Ground-space overlaps and the gap of a 5-state chain with a matrix-product ground state

On an infinite chain with the states |0⟩, |1⟩, |2⟩, |3⟩, |4⟩, Ω has amplitudes ⋯A(s₁)A(s₂)⋯, where
A(0) = [[1,0,1], [0,1,0], [0,0,1]]
A(1) = [[0,1,0], [1,0,1], [0,1,0]]
A(2) = [[0,1,0], [−1,0,1], [0,0,0]]
A(3) = [[1,0,1], [0,−1,0], [1,0,0]]
A(4) = [[1,0,0], [0,1,0], [−1,0,−1]]
In H = Σhᵢ, each h projects 2 adjacent sites on the kernel of their density matrix in Ω. Bound the bulk gap Δ.

All bounds are rounded outwards (lower ones down, upper ones up). Percentages come from the printed bounds.

The entries of A(s₁)A(s₂) give the 2-site states that occur in Ω:
(1,1): |00⟩ + 2|03⟩ + |11⟩ − |12⟩ + |21⟩ − |22⟩ + |30⟩ + 2|33⟩ + |40⟩ + |43⟩ + |44⟩
(1,2): 2|01⟩ + |02⟩ + |10⟩ − |13⟩ + |14⟩ + |20⟩ − |23⟩ + |24⟩ + 2|31⟩ + |32⟩ + |41⟩ + |42⟩
(1,3): 2|00⟩ + |03⟩ − |04⟩ + |11⟩ + |12⟩ + |21⟩ + |22⟩ + 2|30⟩ + |33⟩ − |34⟩ + |40⟩ + |43⟩
(2,1): |01⟩ − |02⟩ + |10⟩ + 2|13⟩ − |20⟩ − 2|24⟩ − |31⟩ + |32⟩ + |41⟩ − |42⟩
(2,2): |00⟩ − |03⟩ + |04⟩ + 2|11⟩ + |12⟩ − |22⟩ − |30⟩ + |33⟩ − |34⟩ + |40⟩ − |43⟩ + |44⟩
(2,3): |01⟩ + |02⟩ + 2|10⟩ + |13⟩ − |14⟩ − |23⟩ − |24⟩ − |31⟩ − |32⟩ + |41⟩ + |42⟩
(3,1): |03⟩ − |04⟩ + |11⟩ − |12⟩ + |30⟩ + |33⟩ + |34⟩ − |40⟩ − 2|43⟩
(3,2): |01⟩ + |10⟩ − |13⟩ + |14⟩ + |31⟩ + |32⟩ − 2|41⟩ − |42⟩
(3,3): |00⟩ − |04⟩ + |11⟩ + |12⟩ + |30⟩ + |33⟩ − 2|40⟩ − |43⟩ + |44⟩
They span 9 of 25 dimensions. Products of length 2 span all 3×3 matrices and 3 sites have exactly 9 zero-energy states. So on any longer stretch those differ only by their end indices, and Ω is the infinite chain's only one.

Lower bounds. Let εₘ be the least nonzero level of m consecutive terms with open ends. Terms more than 1 apart commute, so their products are ≥ 0, and ‖h‖ ≤ 1. Squaring the block and adding its translates, as Knabe did, then gives Δ ≥ (mεₘ − 1)/(m − 1), which no length below makes positive. A semidefinite program also finds a γ for which H² − γH splits into positive m-term pieces and positive distant products, so Δ ≥ γ.
m | largest matrix | εₘ ≥ | unknowns in the program | γ | seconds
2 | 63 | 0.1609 | 72 | fails (≈ −0.21) | 0.08
3 | 313 | 0.2162 | 3422 | 0.198 | 14

The transfer map E(X) = ΣA(s)XA(s)ᵀ is [[3,2,2,2,2], [0,0,1,1,1], [2,0,3,0,2], [0,1,1,0,1], [2,1,1,1,2]] on X₁₁,X₁₃,X₂₂,X₃₁,X₃₃ and [[1,0,2,0], [0,1,0,2], [1,−2,0,1], [−2,1,1,0]] on X₁₂,X₂₁,X₂₃,X₃₂. From (x + 1)(x − 1)(x − 7)(x² − 7)(x² − x + 2)(x² − 2x + 3) = 0 its top eigenvalue is λ = 7, with left eigenvector L = [[2,0,1], [0,2,0], [1,0,2]] and right R = [[12,0,3], [0,10,0], [3,0,8]]. The next in modulus is 2.65, so the correlation length is 1.03.

Inner products of n-site ground states are entries of Eⁿ, here block by block:
E²: [[17,10,18,10,18], [4,2,5,1,5], [16,6,15,6,14], [4,1,5,2,5], [12,7,11,7,12]]; [[3,−4,2,2], [−4,3,2,2], [−1,−1,3,−4], [−1,−1,−4,3]]
E³: [[123,62,126,62,126], [32,14,31,15,31], [106,52,103,52,102], [32,15,31,14,31], [82,43,83,43,84]]; [[1,−6,8,−6], [−6,1,−6,8], [10,−11,−6,1], [−11,10,1,−6]]
They fix δ = ‖G_XY G_YZ − G_XYZ‖, where G projects on the zero-energy states of adjacent stretches X, Y, Z. Following Fannes, Nachtergaele and Werner, cover the chain by blocks XY of m terms, s = |X| = |Z| sites apart. Each is at least εₘ(1 − G), and those projectors add up to an operator with gap at least 1 − 2δ. Averaging over the s placements gives Δ ≥ (s/m)εₘ(1 − 2δ):
2+1+2 sites: δ ≤ 0.626, no bound
2+2+2 sites: δ ≤ 0.205, Δ ≥ (2/3)·0.2162·0.59 ≥ 0.0850
Nachtergaele's martingale method instead sorts an excitation by the leftmost site Z at which it leaves the ground space. If YZ has n sites and m terms, X is infinite and δ√n < 1, then Δ ≥ εₘ(1 − δ√n)²/m:
∞+2+1 sites: δ ≤ 0.257, δ√3 ≤ 0.446, Δ ≥ 0.1609·0.554²/2 ≥ 0.0246
∞+3+1 sites: δ ≤ 0.0848, δ√4 ≤ 0.17, Δ ≥ 0.2162·0.83²/3 ≥ 0.0496

One site has density matrix [[110,0,0,64,5], [0,112,22,0,0], [0,22,48,0,0], [64,0,0,126,−34], [5,0,0,−34,66]]/462. A single mode Σₓe^(ikx)(Oₓ − ⟨O⟩)Ω is orthogonal to Ω, so Δ is at most its energy f/S, where f and S are the Fourier sums over all x of ⟨O₀†HOₓ⟩ and of the connected Cₓ = ⟨O₀†Oₓ⟩. Cₓ and S come from unrounded values. The 9 best distinct bounds from the |s⟩⟨t|, with k the best multiple of π/2 or π/3 for each O:
O | ⟨O⟩ | C₀, C₁, C₂ | f | k | S | Δ ≤
|0⟩⟨1| | 0 | 8/33, 82/1617, 0.00998 | 0.278 + 0.0678 cos k | 0 | 0.359 | 0.964
|1⟩⟨0| | 0 | 5/21, 82/1617, 0.00998 | 0.257 + 0.0841 cos k | 0 | 519/1463 | 0.962
|1⟩⟨3| | 0 | 3/11, −86/1617, 145/7546 | 0.2925 − 0.05972 cos k | π | 4/9 | 0.793
|1⟩⟨4| | 0 | 1/7, −26/1617, 13/2058 | 0.181 − 0.0234 cos k | π | 337/1694 | 1.03
|3⟩⟨1| | 0 | 8/33, −86/1617, 145/7546 | 0.2926 − 0.07284 cos k | π | 41/99 | 0.883
|4⟩⟨0| | 5/462 | 0.238, 0.0200, 0.00496 | 0.2505 + 0.03738 cos k | 0 | 0.2903 | 0.992
|4⟩⟨1| | 0 | 8/33, −26/1617, 13/2058 | 0.271 − 0.0496 cos k | 0 | 404/1881 | 1.04
|4⟩⟨2| | 0 | 8/77, 6/539, 39/7546 | 0.139 + 0.0111 cos k | 0 | 0.142 | 1.06
|4⟩⟨3| | −17/231 | 0.267, −0.0138, 0.00448 | 0.282 − 0.00539 cos k | π | 0.306 | 0.940
Optimizing a plane wave of one tensor that replaces the A's on 1, 2, 3 sites (36, 180, 900 parameters, 6 s) gives Δ ≤ 0.233, 0.220, 0.219 at k = 0.

So 0.198 ≤ Δ ≤ 0.219, a width of 9.6% of the upper bound. Overlapping blocks reach 39% of the upper bound, and the martingale method 23%.